Casimir bounds for a Heisenberg magnet on an infinite decorated chain of three sites per cell

Site i has spin sᵢ and spin vector Sᵢ (ħ = 1). H is the sum of h over all shifts of the site numbers by multiples of 3. Enclose the ground-state energy per cell, e₀, for
  (a) h = −S₁·S₂ − S₂·S₃ + 2S₃·S₆, with spin 1/2 on site 1; 1 on sites 2 and 3
  (b) h = S₁·S₂ + S₂·S₃ + S₃·S₆, with all spins 1
  (c) h = 2S₁·S₂ + 2S₂·S₃ + S₃·S₆, with spin 3/2 on sites 1 and 2; 1/2 on site 3
  (d) h = 2S₁·S₂ + 3S₂·S₃ + 2S₃·S₆, with spin 1/2 on sites 1 and 2; 1 on site 3

Bounds are rounded outwards (lower ones down, upper ones up). Percentages come from the rounded numbers as printed.

(a) Giving each term its own lowest eigenvalue, e₀ ≥ −11/2. Larger blocks can do better, and the addition of angular momenta solves some of them. Translates of a term count as the same term.

If the spins of two groups of sites add up to p ≥ q, the scalar product of their spin vectors is at least −q(p + 1). Allowing stars (a site with some of its neighbours), write h as the sum of the left sides in
  −S₁·S₂ ≥ −1/2
  −S₂·S₃ ≥ −1
  S₆·(S₃ + S₉) ≥ −1·3 = −3
The shared terms add up: 1·2 = 2 for S₃·S₆. So e₀ ≥ −9/2 = −4.5.

For an upper bound, take the state, repeated every six sites, with
  S₁ᶻ = 1/2, S₂ᶻ = S₃ᶻ = 1, S₄ᶻ = −1/2, S₅ᶻ = S₆ᶻ = −1
A bond between separate factors of the state gives ⟨Sᵢᶻ⟩⟨Sⱼᶻ⟩. Two cells give e₀ ≤ [−1/2 − 1 + 2·(−1) − (−1/2)·(−1) − (−1)·(−1) + 2·(−1)]/2 = −7/2 = −3.5.

Hence −4.5 ≤ e₀ ≤ −3.5, a gap of 29% of the trial energy's depth below the spectrum's mean (at 0). A ring of 9 sites, which the trial state does not fit, gives −3.069 (uncertified).

(b) Term by term, e₀ ≥ −6.

Allowing stars, write h as the sum of the left sides in
  (1/2)S₁·S₂ ≥ −(1/2)·1·2 = −1
  (1/2)S₂·(S₁ + S₃) ≥ −(1/2)·1·3 = −3/2
  (1/2)S₆·(S₃ + S₅ + S₉) ≥ −(1/2)·1·4 = −2
Here 1/2 + 1/2 = 1 for S₁·S₂, S₂·S₃; (1/2)·2 = 1 for S₃·S₆. So e₀ ≥ −9/2 = −4.5.

For an upper bound, take the state, repeated every six sites, with
  S₁ + S₃ (spin 2) and S₂ coupled to spin 1 up, with scalar product −3 and ⟨S₁ᶻ⟩ = ⟨S₃ᶻ⟩ = 3/4, ⟨S₂ᶻ⟩ = −1/2
  S₄ + S₆ (spin 2) and S₅ coupled to spin 1 down, with scalar product −3 and ⟨S₄ᶻ⟩ = ⟨S₆ᶻ⟩ = −3/4, ⟨S₅ᶻ⟩ = 1/2
In a group of sites at its largest spin p, Sᵢ acts as sᵢ/p times the group's spin, and an inner bond gives sᵢsⱼ. The moments follow from a rule: if spins p and q are coupled to total spin S with Sᶻ = S, the first has the mean z component [S(S+1) + p(p+1) − q(q+1)]/(2S + 2). Two cells give e₀ ≤ [−3/2 − 3/2 + (3/4)·(−3/4) − 3/2 − 3/2 + (−3/4)·(3/4)]/2 = −57/16 = −3.5625.

Hence −4.5 ≤ e₀ ≤ −3.5625, a gap of 26% of the trial energy's depth below the spectrum's mean (at 0). A ring of 9 sites gives −3.681 (uncertified).

(c) Term by term, e₀ ≥ −43/4.

Allowing stars, write h as the sum of the left sides in
  (1/2)S₁·S₂ ≥ −(1/2)·(3/2)·(5/2) = −15/8
  (3/2)S₂·(S₁ + S₃) ≥ −(3/2)·(3/2)·3 = −27/4
  (1/2)S₆·(S₃ + S₅ + S₉) ≥ −(1/2)·(1/2)·(7/2) = −7/8
Here 1/2 + 3/2 = 2 for S₁·S₂; 3/2 + 1/2 = 2 for S₂·S₃; (1/2)·2 = 1 for S₃·S₆. So e₀ ≥ −19/2 = −9.5.

For an upper bound, take the state, repeated every six sites, with
  S₁ + S₃ (spin 2) and S₂ coupled to spin 1/2 up, with scalar product −9/2 and ⟨S₁ᶻ⟩ = 3/4, ⟨S₂ᶻ⟩ = −1/2, ⟨S₃ᶻ⟩ = 1/4
  S₅ and S₄ + S₆ (spin 2) coupled to spin 1/2 down, with scalar product −9/2 and ⟨S₄ᶻ⟩ = −3/4, ⟨S₅ᶻ⟩ = 1/2, ⟨S₆ᶻ⟩ = −1/4
Two cells give e₀ ≤ [2·(−27/8) + 2·(−9/8) + (1/4)·(−1/4) + 2·(−27/8) + 2·(−9/8) + (−1/4)·(1/4)]/2 = −145/16 = −9.0625.

Hence −9.5 ≤ e₀ ≤ −9.0625, a gap of 4.8% of the trial energy's depth below the spectrum's mean (at 0).

(d) Term by term, e₀ ≥ −17/2.

Allowing stars, write h as the sum of the left sides in
  2S₂·(S₁ + S₃) ≥ −2·(1/2)·(5/2) = −5/2
  S₆·(S₃ + S₅ + S₉) ≥ −1·(7/2) = −7/2
Here 2 + 1 = 3 for S₂·S₃; 1·2 = 2 for S₃·S₆. So e₀ ≥ −6.

For an upper bound, take the state, repeated every six sites, with
  S₂ and S₁ + S₃ (spin 3/2) coupled to spin 1 up, with scalar product −5/4 and ⟨S₁ᶻ⟩ = 5/12, ⟨S₂ᶻ⟩ = −1/4, ⟨S₃ᶻ⟩ = 5/6
  S₄ + S₆ (spin 3/2) and S₅ coupled to spin 1 down, with scalar product −5/4 and ⟨S₄ᶻ⟩ = −5/12, ⟨S₅ᶻ⟩ = 1/4, ⟨S₆ᶻ⟩ = −5/6
Two cells give e₀ ≤ [2·(−5/12) + 3·(−5/6) + 2·(5/6)·(−5/6) + 2·(−5/12) + 3·(−5/6) + 2·(−5/6)·(5/6)]/2 = −85/18 ≤ −4.7222.

Hence −6 ≤ e₀ ≤ −4.7222, a gap of 27% of the trial energy's depth below the spectrum's mean (at 0). A ring of 9 sites gives −4.781.